Raising a lower bound a few operators at a time: one N–O σ bond and one lone pair of the singlet [N]ON, with one electron removed

The singlet H₂N₂O (SMILES [N]ON, with its heavy atoms numbered from the left). Bond lengths in Å: O–N3 1.63. We keep 4 electrons in 5 localized RHF/cc-pVDZ orbitals, and freeze the other 20. Filled in the mean field: 1 = σ(O–N3), 2 = sp(N3). Empty: 3 = σ*(O–N3), 4 = outer sp(N3), 5 = outer hybrid(N3). Outer orbitals lie beyond the valence shells.

Let a_p and b_p remove an up and a down electron from orbital p, and E_pq = a_p†a_q + b_p†b_q. Then H = Σ h_pq E_pq + ½ Σ (pq|rs) (E_pq E_rs − δ_qr E_ps) is defined by these rounded integrals, with h_pq = h_qp and (pq|rs) = (qp|rs) = (rs|pq). Any others are set to zero. That can drop small repulsion integrals, apart from their mean field, which we add to h. With that and the rounding, this H is only a model of the active space. Energies are in millihartree.
h11 = −2299, h22 = −2116, h33 = −1712, h44 = −873, h55 = −536, h12 = −120, h13 = 173, h14 = −5, h15 = −211, h23 = 70, h24 = 344, h25 = 11, h34 = −2, h35 = 119, h45 = 14
(11|11) = 673, (11|22) = 445, (11|33) = 599, (11|44) = 407, (11|55) = 474, (22|22) = 734, (22|33) = 489, (22|44) = 630, (22|55) = 566, (33|33) = 594, (33|44) = 444, (33|55) = 489, (44|44) = 579, (44|55) = 498, (55|55) = 556
(12|12) = 22, (13|13) = 187, (14|14) = 8, (15|15) = 54, (23|23) = 34, (24|24) = 148, (25|25) = 58, (34|34) = 15, (35|35) = 64, (45|45) = 25
(11|12) = 20, (11|13) = 71, (11|15) = 81, (11|23) = −34, (11|24) = −78, (11|25) = 35, (11|34) = −11, (11|35) = −61, (11|45) = −14, (22|12) = 19, (22|13) = −135, (22|14) = −2, (22|15) = 69, (22|23) = −10, (22|24) = −192, (22|25) = −59, (22|34) = 10, (22|35) = −82, (22|45) = 7, (33|12) = 14, (33|13) = 14, (33|14) = −3, (33|15) = 78, (33|23) = −23, (33|24) = −113, (33|25) = 23, (33|34) = −9, (33|35) = −71, (33|45) = −8, (44|12) = 16, (44|13) = −108, (44|15) = 58, (44|23) = −10, (44|24) = −154, (44|25) = −42, (44|34) = 8, (44|35) = −70, (55|12) = 15, (55|13) = −116, (55|15) = 60, (55|23) = −11, (55|24) = −120, (55|25) = 12, (55|34) = 6, (55|35) = −66
(12|13) = −8, (12|14) = −3, (12|15) = 22, (12|23) = −25, (12|24) = −9, (12|25) = 7, (12|34) = 11, (12|35) = −21, (12|45) = −16, (13|14) = −6, (13|15) = −21, (13|23) = −5, (13|24) = 64, (13|25) = −5, (13|34) = −12, (13|35) = 45, (14|15) = −2, (14|23) = 7, (14|24) = 2, (14|25) = −5, (14|34) = −8, (14|35) = 3, (14|45) = 3, (15|23) = −24, (15|24) = −41, (15|25) = 7, (15|34) = 7, (15|35) = −53, (15|45) = −13, (23|24) = 9, (23|25) = −13, (23|34) = −14, (23|35) = 24, (23|45) = 20, (24|25) = 12, (24|34) = −4, (24|35) = 54, (24|45) = −14, (25|34) = 7, (25|35) = −6, (25|45) = −10, (34|35) = −9, (34|45) = −8, (35|45) = 13

Here we take one electron away, and keep the same orbitals and geometry.

E₀ is the lowest energy of this finite-basis H for N↑ = 2 up and N↓ = 1 down electrons. Write u_p = a_p†a_p and d_p = b_p†b_p for the occupations. ⟨H⟩ is linear in the moments, the expectation values of normal-ordered products, which make up the reduced density matrices (RDMs). As H is real, we can take the state to be real, so that a product and its adjoint have the same moment. Minimizing ⟨H⟩ over all values of the moments that meet a chosen set of necessary conditions is a semidefinite program, and gives a lower bound (the variational 2-RDM method, or bootstrap).

The N-representability conditions that we impose are:
- Sum rules: ⟨(N↑ − 2)X⟩ = ⟨(N↓ − 1)X⟩ = 0, where X is 1, a_p†a_q or b_p†b_q.
- Box bounds: a product of occupations has a moment between 0 and 1, and any other moment is within ±0.5.
- ⟨A†A⟩ ≥ 0 for each single operator A that is a product of one or two creators or annihilators.
- The square O†O has ⟨O†O⟩ ≥ 0 for every real combination O of the operators in a chosen basis, so that their moment matrix ⟨A†B⟩ is positive semidefinite. It has a block for each way of changing N↑ and N↓: a†a (with b†b and 1), a†b, b†a, aa, ba, bb, a†a†, a†b†, b†b†, a, b, a† and b†. Complete blocks give the P (pair), Q (hole pair) and G (particle–hole) conditions.

This H is small enough to diagonalize, so we do that first. To make a trial state, we take the main kets of the exact lowest state, and optimize and round their amplitudes. This trial state, which we don't normalize, gives an upper bound. In its kets, pq creates the singlet pair a_p†b_q† + a_q†b_p†, pp creates a_p†b_p†, and a lone p creates a_p†.
ψ = 500|11 2⟩ − 120|22 1⟩ − 75|13 2⟩ − 69|33 2⟩ − 68|11 4⟩ − 23|23 1⟩ − 19|11 5⟩ + 17|15 2⟩ + 12|33 4⟩ + 8|11 3⟩ − 8|22 3⟩ − 7|55 2⟩ + 6|34 1⟩ − 6|35 1⟩ + 6|44 1⟩ + 5|35 2⟩ + 4|15 4⟩ + 4|24 1⟩ + 4|55 1⟩ − 3|12 4⟩ + 3|24 3⟩ − 3|33 1⟩ − 2|13 5⟩ + 2|25 3⟩ − |24 5⟩
Its energy is U ≈ −5286.130, and its correlation energy, counted from the determinant of its most occupied natural orbitals, is 38. The orbitals hold 1.88, 1.03, 0.07, 0.02 and 0.00 electrons. By the gap we mean U minus the lower bound, and by a gain or loss a rise or fall of the lower bound. We also solve with complete blocks beforehand, and use that bound and E₀ to judge our progress and decide when to stop.

We start with these operators in the basis:
Complete blocks: b†a, ba, bb, b†b†
The bound is then −5992.

At each step we look for single operators or small groups that would rule out the current minimizer, and shortlist them, mainly by cheap estimates that use ψ. We try each candidate by solving again, and keep the one that raises the bound most per operator. Those that we show or work through are picked afterwards: the winner, and a sample that favours large gains and violations. Choices are made before rounding, and ties or very near ties are broken arbitrarily. Gains, losses and computed bounds follow from the rounded gaps, so a very small gain or loss shows as zero. Moments, matrix entries, weights and other diagnostics are each rounded from unrounded values, so they can disagree in the last digits, or show as zero when small. Numbers are computed in floating point unless they are called proved. Proved bounds are rounded outwards, and the windows between them come from the printed numbers, as do percentages. By the minimizer we mean the optimal moments, taken near their analytic centre if they aren't unique.

In tables, O combines the new operators, and perhaps some already in the basis, so that its square has a negative average at the minimizer.

Steps 1 to 9, showing only what we keep:
step | gap | add | O | ⟨O†O⟩ | in ψ | gain
1 | 706 | a1†a3, a1†a5, a2†a4, a3†a5 | a1†a5 − a2†a4 − 0.8 a1†a3 − 0.8 a3†a5 | −4.2 | 0.09 | 171
2 | 535 | a4†a2 | a1†a5 − a3†a5 − 0.8 a4†a2 | −1.0 | 0.62 | 115
3 | 420 | a1†a2 | a1†a2 + a1†a3 | −1.2 | 0.08 | 57
4 | 363 | d1 | a1†a2 − 0.5 d1 | −0.21 | 0.26 | 62
5 | 301 | a3†a2 | a1†a5 + 0.9 a3†a5 − 0.7 a3†a2 | −0.81 | 0.50 | 50
6 | 251.4 | a1†a4 | a1†a4 + a3†a5 | −1.0 | <0.01 | 36.6
7 | 214.8 | u3 | u3 − 0.7 a1†a5 + 0.7 a2†a4 | −1.3 | 0.05 | 43.6
8 | 171.2 | a4†a5 | a3†a5 + a4†a5 | −1.0 | 0.01 | 43.0
9 | 128.2 | u2 | a1†a5 + 0.7 u2 − 0.5 d1 | −0.59 | 0.091 | 23.7

The dual solution is a certificate: it writes ⟨H⟩ as the bound plus nonnegative terms, such as weighted squares. A term's slack is its value in ψ, so the slacks add up to the gap and show where the bound, or ψ, falls short. In a tight certificate, an operator's square can therefore have a large weight only if the operator nearly annihilates ψ. A certificate's split into squares isn't unique, so squares that we quote in different places can come from different splits.

Step 10. The gap is 104.5. We try 30 candidates, and show 7.
Terms with most slack, taking at most one from each block: the square of b3a2 − 0.79 b3a4 − 0.44 b1a2 + 0.28 b4a2 + … with weight 119 has 28; the square of a1†a3 + 0.99 a3†a5 − 0.91 a1†a5 + 0.76 a1†a2 + … with weight 87 has 11; 14(0.5 − ⟨a1†a4†a5a3⟩) has 7.
The off-diagonal moments that lower the minimizer's energy most, relative to ψ, are ⟨u2b1†b3⟩ = 0.25 (−0.07 in ψ; coefficient −270 in ⟨H⟩, counting every term with this moment), ⟨a2†a4⟩ = −0.17 (−0.12 in ψ; coefficient 688 in ⟨H⟩) and ⟨a1†a2⟩ = 0.12 (0.00 in ψ; coefficient −240 in ⟨H⟩).
add | O | ⟨O†O⟩ | in ψ | gain
a2†a3 | a1†a5 − a2†a3 | −1.0 | <0.01 | 7.7
a4†a3 | a1†a5 + a4†a3 | −1.0 | 0.04 | 9.4
a5†a3 | a1†a4 − a5†a3 | −0.93 | 0.041 | 9.3
b1†b3 | b1†b3 − 0.8 u2 + 0.7 d1 | −0.18 | 0.11 | 27.9
b3†b1 | a1†a3 − 0.6 u2 + 0.6 d1 + 0.4 b3†b1 + 0.2 a4†a2 | −0.11 | 0.15 | 11.0
a4a1, a5a3 | a4a1 − a5a3 | −1.0 | 0.02 | 7.0
a1†b1†, a1†b3† | a1†b1† + a1†b3† | −0.46 | 0.002 | 37.1
We keep b1†b3, which moves an electron from σ*(O–N3) to σ(O–N3). The new certificate has b1†b3 in the square of b1†b3 + 0.62 d1 − 0.57 a1†a4 − 0.49 u2 + …, with weight 210, and its cross terms with b1†b3 supply −205 of the coefficient −270 of ⟨u2b1†b3⟩ in ⟨H⟩.

Step 11. The gap is 76.6. We try 30 candidates, and show 11.
Slack in each block or other part of the certificate, leaving out any that rounds to zero: box bounds 19, single operators 3, a†a 31, b†a 1, ba 23.
Terms with most slack: the square of b1†b3 + 0.63 d1 − 0.58 a1†a4 + 0.56 a4†a5 + … with weight 186 has 13; the square of b3a3 + 0.54 b3a1 + 0.46 b1a1 + 0.45 b5a5 + … with weight 298 has 13; 14(0.5 − ⟨a1†a4†a5a3⟩) has 7.
(a) The minimizer has ⟨a1†a3†a4a2⟩ = −0.5 (0.00 in ψ; coefficient 8 in ⟨H⟩) and ⟨a1†a3†a5a2⟩ = −0.5 (0.00 in ψ; coefficient 6 in ⟨H⟩). For A = a1†a3†, B = a2†a4† and C = a2†a5†,
⟨A†A⟩ = 1 − ⟨u1⟩ − ⟨u3⟩ + ⟨u1u3⟩ = 0.01
⟨A†B⟩ = ⟨a1†a3†a4a2⟩ = −0.5, ⟨B†B⟩ = 1 − ⟨u2⟩ − ⟨u4⟩ + ⟨u2u4⟩ = 0.00
⟨A†C⟩ = ⟨a1†a3†a5a2⟩ = −0.5, ⟨B†C⟩ = −⟨a4†a5⟩ + ⟨u2a4†a5⟩ = −0.01, ⟨C†C⟩ = 1 − ⟨u2⟩ − ⟨u5⟩ + ⟨u2u5⟩ = 0.03
So O = A + 0.7B + 0.7C has ⟨O†O⟩ = −1.4, against 0.01 in ψ.
Adding a1†a3†, a2†a4† and a2†a5† gains 7.0.
(b) The minimizer has ⟨a1†a2⟩ = 0.17 (0.00 in ψ; coefficient −240 in ⟨H⟩), ⟨u2⟩ = 0.973 and ⟨u1u2⟩ = 0.92. For O = a1†a2 + 0.8 u2 − 0.8,
⟨O†O⟩ = [⟨u2⟩ − ⟨u1u2⟩] + 0.64⟨u2⟩ + 0.64 − 1.6⟨a1†a2⟩ − 1.28⟨u2⟩ = 0.05 + 0.62 + 0.64 − 0.27 − 1.25 = −0.21, against 0.046 in ψ.
Adding the constant gains 22.4.
(c) The minimizer has ⟨a1†a3†a5a2⟩ = −0.5 (0.00 in ψ; coefficient 6 in ⟨H⟩), ⟨u3⟩ = 0.07, ⟨u5⟩ = 0.01, ⟨u1u5⟩ = 0 and ⟨u2u3⟩ = 0.05. For O = a1†a5 − a2†a3,
⟨O†O⟩ = [⟨u5⟩ − ⟨u1u5⟩] + [⟨u3⟩ − ⟨u2u3⟩] + 2⟨a1†a3†a5a2⟩ = 0.01 + 0.02 − 1.00 = −0.97, against less than 0.01 in ψ.
Adding a2†a3 gains 7.8.
Gains from other candidates: u1 → 22.3; a3†a1 → 20.5; a4†a3 → 10.0; a5†a1 → 3.1; u5 → 11.0; b2†b3 → 2.5; b3†b1 → 9.3; a4a1 and a5a3 → 7.0.
We keep the constant.

Step 12. The gap is 54.2. We try 31 candidates, and show 7.
Slack by part: box bounds 19, single operators 2, a†a 18, ba 15.
Off the diagonal, the energy is lowered most by ⟨a1†b1†b3a3⟩ = −0.17 (−0.12 in ψ; coefficient 374 in ⟨H⟩), ⟨a1†a2†a4a3⟩ = −0.11 (0.00 in ψ; coefficient 114 in ⟨H⟩), ⟨b1†b2⟩ = 0.241 (0.211 in ψ; coefficient −240 in ⟨H⟩) and ⟨a1†a4†a5a3⟩ = 0.5 (0.00 in ψ; coefficient −14 in ⟨H⟩).
The minimizer has ⟨a1†a3†a4a2⟩ = −0.5 (0.00 in ψ; coefficient 8 in ⟨H⟩), ⟨u1⟩ = 0.94, ⟨u2⟩ = 0.98, ⟨u3⟩ = 0.06, ⟨u4⟩ = 0.02, ⟨u1u3⟩ = 0.01 and ⟨u2u4⟩ = 0. For O = a1†a3† + a2†a4†,
⟨O†O⟩ = [1 − ⟨u1⟩ − ⟨u3⟩ + ⟨u1u3⟩] + [1 − ⟨u2⟩ − ⟨u4⟩ + ⟨u2u4⟩] + 2⟨a1†a3†a4a2⟩ = 0.01 + 0.00 − 1.00 = −0.99, against less than 0.01 in ψ.
Adding a1†a3† and a2†a4† gains 4.0.
Other candidates:
add | O | ⟨O†O⟩ | in ψ | gain
a3†a1 | a4†a5 − 0.4 a3†a1 | −0.25 | 0.16 | 17.0
a3†a4 | a1†a5 + a3†a4 | −1.0 | 0.02 | 8.5
a4†a3 | a1†a5 + a4†a3 | −0.94 | 0.041 | 9.1
a5†a3 | a1†a4 − a5†a3 | −0.92 | 0.041 | 7.7
u5 | u5 + 0.4 a3†a2 | −0.25 | 0.15 | 3.8
a4a1, a5a3 | a4a1 − a5a3 | −1.0 | 0.02 | 7.0
We keep a3†a1, which moves an electron from σ(O–N3) to σ*(O–N3). To see why b1†b3 and a3†a1 go together, note that b1†b3|33 2⟩ = a3†a1|11 2⟩. These kets have amplitudes −69 and 500 in ψ, so they cancel in b1†b3 + 0.14 a3†a1. Its square averages to 0.011 in ψ, against 0.027 for b1†b3 alone. The new certificate has a3†a1 in the square of b1†b3 + 0.74 a2†a4 + 0.53 a3†a5 + 0.18 a3†a1 + …, with weight 335, and its cross terms with a3†a1 supply 89 of the coefficient 114 of ⟨a1†a2†a4a3⟩ in ⟨H⟩.

Step 13. The gap is 37.2. We try 30 candidates, and show 8.
Slack by part: box bounds 12.1, single operators 0.3, a†a 12.4, ba 12.4.
Off the diagonal, the energy is lowered most by ⟨b1†b2⟩ = 0.25 (0.21 in ψ; coefficient −240 in ⟨H⟩), ⟨a1†b1†b3a3⟩ = −0.144 (−0.124 in ψ; coefficient 374 in ⟨H⟩), ⟨a2†a3†a5a4⟩ = −0.07 (0.00 in ψ; coefficient 94 in ⟨H⟩) and ⟨u2b1†b3⟩ = −0.051 (−0.073 in ψ; coefficient −270 in ⟨H⟩).
The minimizer has ⟨a1†a3†a4a2⟩ = −0.5 (0.00 in ψ; coefficient 8 in ⟨H⟩), ⟨u1u3⟩ = 0.01 and ⟨u2u4⟩ = 0. For O = a3a1 + a4a2,
⟨O†O⟩ = ⟨u1u3⟩ + ⟨u2u4⟩ + 2⟨a1†a3†a4a2⟩ = 0.01 + 0.00 − 1.00 = −0.99, against less than 0.01 in ψ.
Adding a3a1 and a4a2 gains 4.0.
Other candidates:
add | O | ⟨O†O⟩ | in ψ | gain
a2†a3 | a1†a4 − a2†a3 | −1.0 | <0.01 | 8.9
a3†a4 | a2†a4 + a3†a4 | −0.90 | 0.034 | 1.7
a4†a1 | a3†a5 − 0.4 a4†a1 | −0.24 | 0.15 | 5.7
a4†a3 | a1†a5 + a4†a3 | −0.94 | 0.041 | 10.6
a5†a3 | a1†a4 − a5†a3 | −0.94 | 0.041 | 11.2
a3a1, a5a2, a5a4 | a3a1 + 0.7 a5a2 − 0.7 a5a4 | −1.4 | <0.01 | 8.0
a1†a3†, a2†a4† | a1†a3† + a2†a4† | −1.0 | <0.01 | 3.9
We keep a5†a3, which moves an electron from σ*(O–N3) to outer hybrid(N3). The new certificate has a5†a3 in the square of a2†a4 + 0.93 b1†b3 − 0.55 a4†a5 + 0.19 a5†a3 + …, with weight 234, and its cross terms with a5†a3 supply 89 of the coefficient 94 of ⟨a2†a3†a5a4⟩ in ⟨H⟩.

Step 14. The gap is 25.96. We try 29 candidates, and show 9.
Slack by part: box bounds 5.3, single operators 0.4, a†a 8.7, ba 11.6.
Terms with most slack: the square of b5a2 + 0.97 b5a5 + 0.71 b4a1 + 0.55 b3a3 + … with weight 107 has 7; 8.0(0.5 + ⟨a1†a3†a4a2⟩) has 4.0.
(a) The minimizer has ⟨a1†a3†a4a2⟩ = −0.5 (0.00 in ψ; coefficient 8 in ⟨H⟩), ⟨u3⟩ = 0.05, ⟨u4⟩ = 0.02, ⟨u1u4⟩ = 0.01 and ⟨u2u3⟩ = 0.04. For O = a1†a4 − a2†a3,
⟨O†O⟩ = [⟨u4⟩ − ⟨u1u4⟩] + [⟨u3⟩ − ⟨u2u3⟩] + 2⟨a1†a3†a4a2⟩ = 0.01 + 0.01 − 1.00 = −0.98, against less than 0.01 in ψ.
Adding a2†a3 gains 6.01.
(b) The minimizer has ⟨a1†a3†a4a2⟩ = −0.5 (0.00 in ψ; coefficient 8 in ⟨H⟩) and ⟨u4a2†a3⟩ = 0.47 (0.00 in ψ; coefficient −12 in ⟨H⟩). For A = a2†a4†, B = a1†a3† and C = a3†a4†,
⟨A†A⟩ = 1 − ⟨u2⟩ − ⟨u4⟩ + ⟨u2u4⟩ = 0.01
⟨A†B⟩ = ⟨a1†a3†a4a2⟩ = −0.5, ⟨B†B⟩ = 1 − ⟨u1⟩ − ⟨u3⟩ + ⟨u1u3⟩ = 0.01
⟨A†C⟩ = −⟨a2†a3⟩ + ⟨u4a2†a3⟩ = 0.48, ⟨B†C⟩ = ⟨a1†a4⟩ − ⟨u3a1†a4⟩ = 0.02, ⟨C†C⟩ = 1 − ⟨u3⟩ − ⟨u4⟩ + ⟨u3u4⟩ = 0.93
So O = A + 0.9B − 0.3C has ⟨O†O⟩ = −1.1, against 0.10 in ψ.
Adding a1†a3†, a2†a4† and a3†a4† gains 4.81.
(c) The minimizer has ⟨u1⟩ = 0.95, ⟨u2⟩ = 0.98, ⟨u1u3⟩ = 0.01 and ⟨u2u4⟩ = 0. For O = a1†a3† + a2†a4†,
⟨O†O⟩ = [1 − ⟨u1⟩ − ⟨u3⟩ + ⟨u1u3⟩] + [1 − ⟨u2⟩ − ⟨u4⟩ + ⟨u2u4⟩] + 2⟨a1†a3†a4a2⟩ = 0.01 + 0.00 − 1.00 = −0.99, against less than 0.01 in ψ.
Adding a1†a3† and a2†a4† gains 3.95.
Gains from other candidates: a2†a5 → 3.28; a4†a3 → 5.50; a5†a2 → 0.91; b1†b2 → 1.20; b3†b1 → 1.92; a3a1 and a4a2 → 4.00.
We keep a2†a3, which moves an electron from σ*(O–N3) to sp(N3). Since a2†a3 takes an electron from the nearly empty σ*(O–N3), it nearly annihilates ψ, and its square averages to only 0.0029 there. The new certificate has a2†a3 in the square of b1†b3 − 0.56 u2 + 0.54 a4†a5 + 0.4 a2†a3 + …, with weight 154.

Step 15. The gap is 19.95. We try 31 candidates, and show 6.
Off the diagonal, the energy is lowered most by ⟨u4a2†a3⟩ = 0.48 (0.00 in ψ; coefficient −12 in ⟨H⟩), ⟨a1†b1†b3a3⟩ = −0.139 (−0.124 in ψ; coefficient 374 in ⟨H⟩), ⟨b1†b2⟩ = 0.234 (0.211 in ψ; coefficient −240 in ⟨H⟩) and ⟨a1†a5⟩ = 0.038 (0.028 in ψ; coefficient −422 in ⟨H⟩).
The minimizer has ⟨u5a2†a3⟩ = −0.5 (0.00 in ψ; coefficient −10 in ⟨H⟩), ⟨u2u5⟩ = 0.00 and ⟨u3u5⟩ = 0.00. For O = a5a2 + a5a3,
⟨O†O⟩ = ⟨u2u5⟩ + ⟨u3u5⟩ + 2⟨u5a2†a3⟩ = 0.00 + 0.00 − 1.00 = −1.00, against less than 0.01 in ψ.
Adding a5a2 and a5a3 gains 0.99.
Other candidates:
add | O | ⟨O†O⟩ | in ψ | gain
a2†a5 | a2†a5 − a3†a5 | −1.0 | <0.01 | 3.35
u4 | a2†a3 − u4 | −0.92 | 0.020 | 1.42
b1†b4 | b1†b4 − 0.6 u2 + 0.1 a4†a2 + 0.6 | −0.029 | 0.0023 | 2.34
a1†b2, a2†b2 | a1†b2 − 0.9 a2†b2 | −0.052 | 0.0008 | 1.86
a4a2, a4a3 | a4a2 − a4a3 | −0.95 | 0.001 | 0.95
We keep a2†a5, which moves an electron from outer hybrid(N3) to sp(N3). Since a2†a5 takes an electron from the nearly empty outer hybrid(N3), it nearly annihilates ψ, and its square averages to only 0.0015 there. The new certificate has a2†a5 in the square of a2†a5 + 0.3 a4†a5 + 0.2 d1 + 0.2 a1†a3 + …, with weight 167, and its cross terms with a2†a5 supply −101 of the coefficient −220 of ⟨u5a2†a4⟩ in ⟨H⟩.

Step 16. The gap is 16.60. We try 30 candidates.
Slack by part: box bounds 0.1, single operators 0.3, a†a 6.8, ba 9.4.
Terms with most slack: the square of b5a5 + 0.96 b5a2 + 0.71 b4a1 + 0.55 b2a2 + … with weight 159 has 4.9; the square of a2†a4 − 0.71 u2 − 0.69 a1†a2 + 0.62 b1†b3 + … with weight 109 has 2.5.
As a check, we then solve for each operator not yet in block a†a, with these gains: u1 → 0.87; a2†a1 → 1.56; a3†a4 → 2.07; a4†a1 → 0.89; a4†a3 → 0.50; u4 → 1.47; a5†a1 → 0.77; a5†a2 → 0.46; a5†a4 → 0.77; u5 → 0.31; b1†b2 → 2.50; b1†b4 → 2.23; b1†b5 → 1.65; b2†b1 → 0.85; d2 → 0.49; b2†b3 → 0.51; b2†b4 → 1.77; b2†b5 → 0.39; b3†b1 → 1.33; b3†b2 → 1.55; d3 → 0.57; b3†b4 → 1.06; b3†b5 → 0.34; b4†b1 → 0.43; b4†b2 → 0.41; b4†b3 → 0.18; d4 → 0.05; b4†b5 → 0.19; b5†b1 → 0.39; b5†b2 → 0.24; b5†b3 → 0.25; b5†b4 → 0.42; d5 → 0.06.
The best of these is also the best of our candidates. We keep b1†b2, which moves an electron from sp(N3) to σ(O–N3). Note that b1†b2|22 1⟩ = −d1|11 2⟩. These kets have amplitudes −120 and 500 in ψ, so they cancel in b1†b2 − 0.24 d1. Its square averages to 0.0044 in ψ, against 0.053 for b1†b2 alone. The new certificate has b1†b2 in the square of b1†b2 − 0.46 a2†a3 − 0.39 d1 − 0.38 a4†a5 + …, with weight 154.

Step 17. The gap is 14.10. We try 31 candidates, and show 9.
Off the diagonal, the energy is lowered most by ⟨b1†b2⟩ = 0.240 (0.211 in ψ; coefficient −240 in ⟨H⟩), ⟨a1†b1†b3a3⟩ = −0.140 (−0.124 in ψ; coefficient 374 in ⟨H⟩) and ⟨u2a1†a3⟩ = −0.092 (−0.116 in ψ; coefficient −220 in ⟨H⟩).
The minimizer has ⟨a2†a4†a5a3⟩ = −0.019 (0.000 in ψ; coefficient 26 in ⟨H⟩), ⟨u2⟩ = 0.97, ⟨u4⟩ = 0.019, ⟨u5⟩ = 0.005, ⟨u2u3⟩ = 0.03, ⟨u2u5⟩ = 0.001, ⟨u3u4⟩ = 0.001, ⟨a2†a4⟩ = −0.12 and ⟨u3a2†a4⟩ = 0.00. For O = a2†a5 − a3†a4 − 0.1 a3†a2,
⟨O†O⟩ = [⟨u5⟩ − ⟨u2u5⟩] + [⟨u4⟩ − ⟨u3u4⟩] + 0.01[⟨u2⟩ − ⟨u2u3⟩] + 2⟨a2†a4†a5a3⟩ + 0.2[⟨a2†a4⟩ − ⟨u3a2†a4⟩] = 0.004 + 0.018 + 0.009 − 0.038 − 0.024 = −0.031, against 0.0036 in ψ.
Adding a3†a4 gains 1.56.
Other candidates:
add | O | ⟨O†O⟩ | in ψ | gain
u1 | a2†a3 − 0.8 u1 − 0.6 u3 + 0.8 | −0.012 | 0.0064 | 0.90
a2†a1 | a2†a1 − 0.9 b1†b3 | −0.052 | 0.038 | 2.09
b2†b4 | b2†b4 − 0.5 u2 + 0.1 a4†a2 + 0.5 | −0.0041 | 0.0022 | 2.07
b3†b1 | a1†a3 + 0.7 a2†a4 + 0.2 d1 + 0.2 b3†b1 | −0.0057 | 0.0067 | 2.05
a1†b1, a1†b3, a1†b4 | a1†b4 − 0.9 a1†b1 + 0.5 a1†b3 | −0.059 | 0.0039 | 1.72
a1†b1, a1†b4 | a1†b4 − 0.7 a1†b1 | −0.035 | 0.0091 | 1.45
a1†b2, a2†b1 | a1†b2 − 0.8 a2†b1 | −0.066 | 0.011 | 1.07
a4a2, a4a3 | a4a2 + a4a3 | −0.037 | 0.0006 | 0.71
We keep a2†a1, which moves an electron from σ(O–N3) to sp(N3). The new certificate has a2†a1 in the square of a4†a5 − 0.68 a1†a5 + 0.54 a3†a5 − 0.37 a2†a1 − 0.3 b1†b2 + …, with weight 152, and its cross terms with a2†a1 supply 34 of the coefficient 44 of ⟨a1†b1†b2a2⟩ in ⟨H⟩.

Step 18. The gap is 12.01. We try 30 candidates, and show 8.
Slack by part: single operators 0.2, a†a 5.7, ba 6.1.
add | O | ⟨O†O⟩ | in ψ | gain
a3†a4 | a2†a5 − a3†a4 − 0.1 a3†a2 | −0.038 | 0.0036 | 0.93
b1†b4 | b1†b4 − 0.6 u2 + 0.1 a4†a2 + 0.6 | −0.027 | 0.0023 | 1.84
b1†b5 | b1†b5 + 0.5 a1†a2 + 0.5 a2†a1 | −0.028 | 0.017 | 2.11
b2†b5 | b2†b5 − 0.5 a4†a5 + 0.4 a1†a2 + 0.3 a2†a1 − 0.06 a3†a2 | −0.0027 | 0.0060 | 0.83
b3†b1 | a1†a3 + 0.4 a2†a3 + 0.2 b3†b1 + 0.14 d1 | −0.0076 | 0.0067 | 2.45
b3†b2 | a1†a3 + 0.5 a2†a3 + 0.5 b3†b2 + 0.1 d1 | −0.0070 | 0.0048 | 2.15
a1†b2, a1†b4 | a1†b2 − a1†b4 | −0.015 | 0.0005 | 1.27
a4a2, a5a3 | a4a2 + a5a3 | −0.042 | 0.0001 | 0.47
We keep b3†b1, which moves an electron from σ(O–N3) to σ*(O–N3).

Steps 19 to 26, showing only what we keep:
step | gap | add | O | ⟨O†O⟩ | in ψ | gain
19 | 9.56 | b1†b5 | b1†b5 + 0.6 a2†a1 + 0.4 a1†a2 | −0.033 | 0.016 | 2.22
20 | 7.34 | b2†b4 | b2†b4 − 0.6 u2 + 0.1 a4†a2 + 0.6 | −0.0066 | 0.0020 | 1.96
21 | 5.38 | u1 | a2†a5 + 0.9 u1 − 0.8 a2†a3 + 0.8 u3 − 0.8 | −0.014 | 0.0062 | 1.70
22 | 3.68 | a5†a1 | a2†a4 − 0.6 b1†b5 − 0.2 a1†a3 + 0.1 u2 − 0.06 a5†a1 | −0.0018 | 0.0031 | 0.99
23 | 2.689 | a3†a4 | a3†a4 − 0.9 a2†a5 + 0.1 a3†a2 | −0.021 | 0.0033 | 0.496
24 | 2.193 | b2†b3 | b1†b3 + 0.2 b2†b3 + 0.13 a3†a1 + 0.1 u1 − 0.1 u3 + 0.02 a4†a2 | −0.00040 | 0.00046 | 0.413
25 | 1.780 | b2†b1, b4†b1, b5†b1 | (no short one found with round coefficients and a sizeable violation) | – | – | 0.647
26 | 1.133 | a5†a2 | b1†b5 + 0.4 a1†a4 − 0.27 b1†b2 + 0.03 d1 + 0.02 a5†a2 + 0.015 a5†a1 | −0.000080 | 0.00025 | 0.130

With 31 operators added, the bound is −5287.133 and the gap is 1.003. We stop here to keep the program small.

Gains from completing one block: a†a → 0.581; a†b → 0.442; aa → 0.242; a†a† → 0.000; a†b† → 0.055.
Completing every block, which gives all of P, Q and G, would leave a gap of 0.260. Adding the T1 and T2 conditions as well, ⟨O†O + OO†⟩ ≥ 0 for every cubic O, would leave 0.156.

A cheaper search takes the candidate with the highest score per operator at each step, without trying the others. Let −v be the lowest eigenvalue that the candidate's block would have at the minimizer, and s the average in ψ of that eigenvector's square. From the same start, each score picks up to 13 operators, and stops sooner if it finds no candidate that fits. These are its picks, and the gap after each:
By the violation v: a1†a3† and a2†a3† → 696; a1†a2† → 660; a2†a4† → 648; a1†a4† → 567; a1†a5† → 499; a2†a5† → 396; a4†a5† → 268.6; a3†a4† → 156.3; a3†a5† → 109.4; a4a2 and a5a3 → 103.5; a5a4 → 98.5.
By the relative violation v/(v + s): a5a3 and a5a4 → 703; a4a2 → 663; a4a3 → 653; a5a1 → 597; a5a2 → 513; a3a1 → 449; a4a1 → 389; a3a2 → 179.9; a2a1 → 71.2; a1†b1 and a1†b3 → 32.6; a3†b2 → 28.61.
By their product v²/(v + s): a1†a3† and a2†a3† → 696; a1†a2† → 660; a2†a4† → 648; a1†a4† → 567; a1†a5† → 499; a2†a5† → 396; a4†a5† → 268.6; a3†a4† → 156.3; a3†a5† → 109.4; a4a2 and a5a3 → 103.5; a5a4 → 98.5.
The search above left 76.6 after 13 operators.

The sum-of-squares certificate for the conditions that we chose, rounded to rational numbers and verified in exact arithmetic, proves E₀ ≥ −5287.134. These are some of its main squares:
weight | operator | slack
985 | b1†b5 − 0.43 a2†a4 − 0.29 b2†b4 − 0.24 a1†a3 + … | 0.12
426 | b1†b3 − 0.54 a1†a5 + 0.5 a1†a3 + 0.47 b2†b4 + … | 0.17
319 | a2†a4 + 0.38 a2†a5 + 0.26 a4†a5 − 0.23 a1†a3 + … | 0.06
314 | b2†b4 − 0.36 b1†b2 − 0.34 a3†a4 + 0.32 a4†a5 + … | 0.06
247 | a3†a5 − 0.48 u3 − 0.42 u1 + 0.59 + … | 0.12
140 | a1†a3 + 0.57 a1†a5 − 0.47 a3†a4 − 0.53 + … | 0.05

With the trial state, we have proved −5287.134 ≤ E₀ ≤ −5286.130, a window of 1.004, or 2.6% of ψ's correlation energy. Our earlier diagonalization gave E₀ ≈ −5286.286, so the lower bound is off by 0.848 and the upper by 0.156.